Free energy of the spin-½ XY ferromagnet on the square-centred square–octagon lattice at T = 3

The infinite square-centred square–octagon lattice has sites A to E in each cell (x,y). The bonds are A–B, A–C, A–D, A–E(0,−1), B–C, B–D(−1,0), B–E, C–D, C–E, D–E and their translates, where a bare letter means cell 0. Each site has Pauli matrices X, Y, Z, and H is the sum of −XᵢXⱼ − YᵢYⱼ over bonds. Bound f = −T ln tr e^(−H/T) per site.

Bounds are rounded outwards (lower ones down, upper ones up). Gaps and their scale Δ come from the printed numbers, and Δ is rounded up.

Cover the lattice with copies of a tile of N sites. The product of their Gibbs states gives Nf ≤ −T ln tr e^(−H_tile/T) + ⟨cut bonds⟩ (Gibbs–Bogoliubov). For a lower bound, put bonds related by H's symmetries in one class, and divide each coupling in the tile by the share of its class that the tiles keep. H is then the mean of that tiling's symmetric images, and as f is concave in H, Nf is at least the scaled tile's free energy.

The tile 1 = A, 2 = B, 3 = C, 4 = D, 5 = E has these levels, with Sᶻ = ΣZᵢ/2.
Sᶻ = ±1/2: −2 − 2√15, −2√2 (×2), 2 − 2√3, 0 (×2), 2√2 (×2), 2 + 2√3, −2 + 2√15
Sᶻ = ±3/2: on ↑↑↑↑↓, ↑↑↑↓↑, ↑↑↓↑↑, ↑↓↑↑↑, ↓↑↑↑↑, [0, −2, −2, −2, 0; −2, 0, −2, 0, −2; −2, −2, 0, −2, −2; −2, 0, −2, 0, −2; 0, −2, −2, −2, 0] gives −2 − 2√5, 0 (×2), −2 + 2√5, 4
Sᶻ = ±5/2: 0
The trace is 2e^(3.25) + 2e^(2.16) + 4e^(0.94) + 2e^(0.49) + 10 + … ≈ 95.916, and the cut bonds average zero, so f ≤ −2.7380. It lacks a class of bond, and so gives no lower bound.

These are the bounds from the most compact tiles found, with times that leave out that search.
N | bonds kept | f ≥ | f ≤ | time
5 | 8 of 10 | – | −2.7380 | 0.01 s
10 | 17 of 20 | −3.0835 | −2.7633 | 0.2 s

Now order the sites by y, then x, then letter. Give each a shield, a few earlier sites, and let h be its bonds to earlier sites. By strong subadditivity, f is at least the mean over sites of ⟨h⟩ − T[S(site and shield) − S(shield)]. Each term alone is at least −T ln λmax(R), where R is e^(−h/T) traced over the site.
A has the earlier neighbour E(0,−1), and R = 2.231. Its shield then grows by D(−1,0), E(1,−1), E(−1,0), E(2,−1).
B has the earlier neighbours A, D(−1,0), and R has eigenvalues 2.000, 2.478 (×2), 2.957. Its shield then grows by E(1,−1), E(−1,0), E(2,−1).
C has the earlier neighbours B, A, and R has eigenvalues 2.000, 2.478 (×2), 2.957. Its shield then grows by E(1,−1), E(−1,0), E(2,−1).
D has the earlier neighbours C, A, and R has eigenvalues 2.000, 2.478 (×2), 2.957. Its shield then grows by B, E(1,−1), E(2,−1).
E has the earlier neighbours D, C, B, and R has eigenvalues 2.231 (×4), 2.744 (×2), 3.773 (×2). Its shield then grows by E(−1,0), E(−2,0).
So −(3/5) ln(2.231 × 2.957 × 2.957 × 2.957 × 3.773) gives f ≥ −3.23. The Markov entropy decomposition instead minimizes that mean over density matrices that agree wherever their images under H's symmetries overlap, with shields grown to k sites. Its gap to the best tiling's f ≤ −2.7633 is given relative to Δ = 0.786, the most that the best lower bound lets f lie below −T ln 2.
k | unknown averages | f ≥ | gap/Δ | time
1 | 18 | −2.9503 | 24% | 0.4 s
2 | 20 | −2.9112 | 19% | 0.3 s
3 | 63 | −2.8848 | 15% | 0.2 s
4 | 258 | −2.8656 | 13% | 0.6 s
5 | 1154 | −2.8649 | 13% | 4 s

These are some uncertified averages in the density matrices that attain those bounds, with a dash where none of them holds the sites.
average | k = 1 | k = 2 | k = 5
⟨XX⟩ on A, B | 0.432 | 0.429 | 0.399
⟨XX⟩ on A, C | 0.432 | 0.431 | 0.428
⟨XX⟩ on A, E(0,−1) | 0.399 | 0.343 | 0.300
⟨XX⟩ on A, D(−1,0) | 0.568 | 0.262 | 0.123
⟨XX⟩ on E(0,−1), D(−1,0) | – | 0.522 | 0.042
⟨XX⟩ on D, B | 0.560 | 0.559 | 0.291

For comparison, the high-temperature series −T ln 2 − 2T⁻¹ − (8/5)T⁻² + (1/3)T⁻³ is no bound. It is set beside the bounds on f here.
T | k = 4 ≥ | tiles ≤ | series
12 | −8.496 | −8.470 | −8.495
6 | −4.535 | −4.483 | −4.535
3 | −2.866 | −2.763 | −2.912
3/2 | −2.425 | −2.230 | −2.985
3/4 | −2.407 | −2.096 | −5.241